A quantum dot of 20 unit cubes in four layers

Layer 1:
· · · · ·
· A · · ·
· · · · ·
· · · · ·

Layer 2:
· · · · ·
B C · D ·
E F G · ·
H · · · ·

Layer 3:
· · · · ·
I J · K L
· M N O ·
· · P · ·

Layer 4:
· · · Q ·
· · · R ·
· · S T ·
· · · · ·

Layers are stacked along z, with x to the right and y up the page. Bound the lowest eigenvalue λ of the continuum −∇² in the union of A to T, with ψ = 0 on its surface. How is the kinetic energy shared between the directions?

Bounds, including the ranges in percent, are rounded outwards (lower ones down, upper ones up). Gaps and those ranges come from the printed bounds.

Enlarging the dot lowers λ, so the enclosing 5×4×4 box gives λ ≥ π²(1/25 + 1/16 + 1/16) ≥ 1.628. The ball of the same volume 20, with a radius just under 1.6839, lies lower too (Faber–Krahn), so λ ≥ π²/1.6839² ≥ 3.480. Along a wall-to-wall chord of length ℓ, the kinetic energy is at least π²/ℓ² per unit probability. Summed over the axis-parallel chords through a point, 1/ℓ² is 1/9 + 1/9 + 1/4 = 17/36 in N; 1/9 + 1/4 + 1/4 = 11/18 in B, C, F, J, K, M, O and T; 1/9 + 1/9 + 1 = 11/9 in E, G and R; 1/9 + 1/4 + 1 = 49/36 in S; 1/4 + 1/4 + 1 = 3/2 in I; 1/9 + 1 + 1 = 19/9 in A, D, H and Q; and no less in L and P. So λ ≥ 17π²/36 ≥ 4.660.

A plane section, which costs at least its own lowest level (certified separately), can replace two of the chords. Each cube then pays for its section and for the chord normal to it.

normal | sections and their lower bounds | a cheapest cube | λ ≥
x | DKOQRT 4.47; ACFJM 4.69; GNPS 8.10; BEHI 9.35; L 19.73 | O: 4.47 + π²/9 | 5.56
y | EFGMNOST 3.62; ABCIJ 4.69; DKLR 8.10; H, P, Q 19.73 | E: 3.62 + π²/9 | 4.71
z | BCEFGH 4.47; IJKLMNOP 7.23; QRST 9.35; A, D 19.73 | C: 4.47 + π²/9 | 5.56

The inscribed 2×2×1 box BCEF gives λ ≤ 3π²/2 ≤ 14.81. A better trial state mixes the normalized ground states of four boxes, each extended by zero: u₁ on BCEF (2×2×1, level 14.81), u₂ on BCIJ (2×1×2, level 14.81), u₃ on CFJM (1×2×2, level 14.81) and u₄ on FGMN (2×1×2, level 14.81). Where they overlap, (∫uᵢuⱼ, ∫∇uᵢ·∇uⱼ) is (0.360, 2.67) for u₁u₂, u₁u₃, u₂u₃ and u₃u₄; (0.114, 0.283) for u₁u₄. These are rounded to the safe side, and ψ = 9u₁ + 8u₂ + 10u₃ + 7u₄ has ∫ψ² ≥ 533.004 and ∫|∇ψ|² ≤ 6055.878, so λ ≤ 11.37.

Hersch's method gives each shared face its own number p, and adds p∫ψ² over that face to the energy on one side and −p∫ψ² on the other, which changes nothing in total. Each cube then separates into intervals with these Robin coefficients at their ends (∞ at walls), and λ is at least the lowest cube's level. The table gives each interval's two coefficients and its ground state, with rounded constants and coordinates measured within the cube, and adds up the exact levels, each rounded down.

cube | x ends: ground state | y | z | level ≥
A | (∞, ∞): sin(πx) | (∞, ∞): sin(πy) | (∞, −3.4): sinh(3.39z) | 9.86 + 9.86 − 11.51 = 8.21
B | (∞, −1): x | (1, ∞): sin(2.03(1−y)) | (∞, 1): sin(2.03z) | 4.11 + 4.11 = 8.22
C | (1, ∞): sin(2.03(1−x)) | (−0.1, ∞): sin(1.50(1−y)) | (3.4, 0.2): sin(1.34z + 0.38) | 4.11 + 2.26 + 1.80 = 8.17
D | (∞, ∞): sin(πx) | (∞, ∞): sin(πy) | (∞, −3.4): sinh(3.39z) | 9.86 + 9.86 − 11.51 = 8.21
E | (∞, −1.3): sinh(0.978x) | (3.4, −1): sinh(0.751y + 0.22) | (∞, ∞): sin(πz) | −0.96 − 0.57 + 9.86 = 8.33
F | (1.3, 1.5): cos(1.50x − 0.71) | (∞, 0.1): sin(1.63y) | (∞, 0.5): sin(1.84z) | 2.24 + 2.66 + 3.37 = 8.27
G | (−1.5, ∞): sinh(1.29(1−x)) | (∞, ∞): sin(πy) | (∞, −1): z | −1.66 + 9.86 = 8.20
H | (∞, ∞): sin(πx) | (∞, −3.4): sinh(3.39y) | (∞, ∞): sin(πz) | 9.86 − 11.51 + 9.86 = 8.21
I | (∞, −1.5): sinh(1.29x) | (∞, ∞): sin(πy) | (−1, ∞): (1−z) | −1.66 + 9.86 = 8.20
J | (1.5, ∞): sin(2.17(1−x)) | (−0.4, ∞): sin(1.26(1−y)) | (−0.2, ∞): sin(1.43(1−z)) | 4.72 + 1.59 + 2.05 = 8.36
K | (∞, 3.4): sin(2.51x) | (−1.1, ∞): sinh(0.553(1−y)) | (3.4, 0.6): sin(1.52z + 0.42) | 6.28 − 0.31 + 2.32 = 8.29
L | (−3.4, ∞): sinh(3.39(1−x)) | (∞, ∞): sin(πy) | (∞, ∞): sin(πz) | −11.51 + 9.86 + 9.86 = 8.21
M | (∞, 0.7): sin(1.92x) | (∞, 0.4): sin(1.79y) | (−0.5, ∞): sin(1.17(1−z)) | 3.68 + 3.20 + 1.35 = 8.23
N | (−0.7, 0.9): sinh(0.635(1−x) + 0.88) | (3.4, ∞): sin(2.51(1−y)) | (1, 2.1): cos(1.52z − 0.58) | −0.41 + 6.28 + 2.32 = 8.19
O | (−0.9, ∞): sin(0.542(1−x)) | (∞, 1.1): sin(2.06y) | (∞, 0.7): sin(1.92z) | 0.29 + 4.24 + 3.68 = 8.21
P | (∞, ∞): sin(πx) | (∞, −3.4): sinh(3.39y) | (∞, ∞): sin(πz) | 9.86 − 11.51 + 9.86 = 8.21
Q | (∞, ∞): sin(πx) | (−3.4, ∞): sinh(3.39(1−y)) | (∞, ∞): sin(πz) | 9.86 − 11.51 + 9.86 = 8.21
R | (∞, ∞): sin(πx) | (−1.7, 3.4): sinh(1.66(1−y) + 0.53) | (−0.6, ∞): sin(1.05(1−z)) | 9.86 − 2.75 + 1.10 = 8.21
S | (∞, 0): sin(πx/2) | (∞, ∞): sin(πy) | (−2.1, ∞): sinh(2.03(1−z)) | 2.46 + 9.86 − 4.12 = 8.20
T | (0, ∞): cos(πx/2) | (∞, 1.7): sin(2.22y) | (−0.7, ∞): sin(0.921(1−z)) | 2.46 + 4.94 + 0.84 = 8.24

Hence λ ≥ 8.17, set by C, which beats the planes' 5.56. Subdividing tightens this. Each row below uses the optimal p on its grid for the lower bound, and Rayleigh–Ritz with piecewise triquadratic functions for the upper one. Graded parts grow as 1:3:5 from both ends.

parts per side | numbers p | functions | lower | upper | gap/upper | time
1 | 25 | 51 | 8.25 | 10.04 | 18% | 10 ms
2 equal | 340 | 783 | 8.82 | 9.79 | 9.9% | 50 ms
4 equal | 3280 | 8127 | 9.22 | 9.69 | 4.9% | 0.6 s
4 graded | 3280 | 8127 | 9.33 | 9.66 | 3.4% | 0.6 s
6 graded | 11700 | 29711 | 9.47 | 9.64 | 1.8% | 5.3 s

Let T be the ground state's kinetic energy along one axis. Multiplying that term by t is the same as dividing lengths along the axis by √t, and the new level is at most 9.64 + (t − 1)T.

axis | t | lower | upper | hence
x | 0.64 | 8.17 | 8.42 | T ≤ 4.09
x | 1.44 | 10.51 | 10.89 | T ≥ 1.97
y | 0.64 | 7.91 | 8.20 | T ≤ 4.81
y | 1.44 | 10.77 | 11.12 | T ≥ 2.56
z | 0.64 | 8.17 | 8.44 | T ≤ 4.09
z | 1.44 | 10.50 | 10.86 | T ≥ 1.95

With 9.47 ≤ λ ≤ 9.64, T is 20% to 44% of λ along x (the best trial state has 31.8%), 26% to 51% of λ along y (the best trial state has 37.3%) and 20% to 44% of λ along z (the best trial state has 30.9%).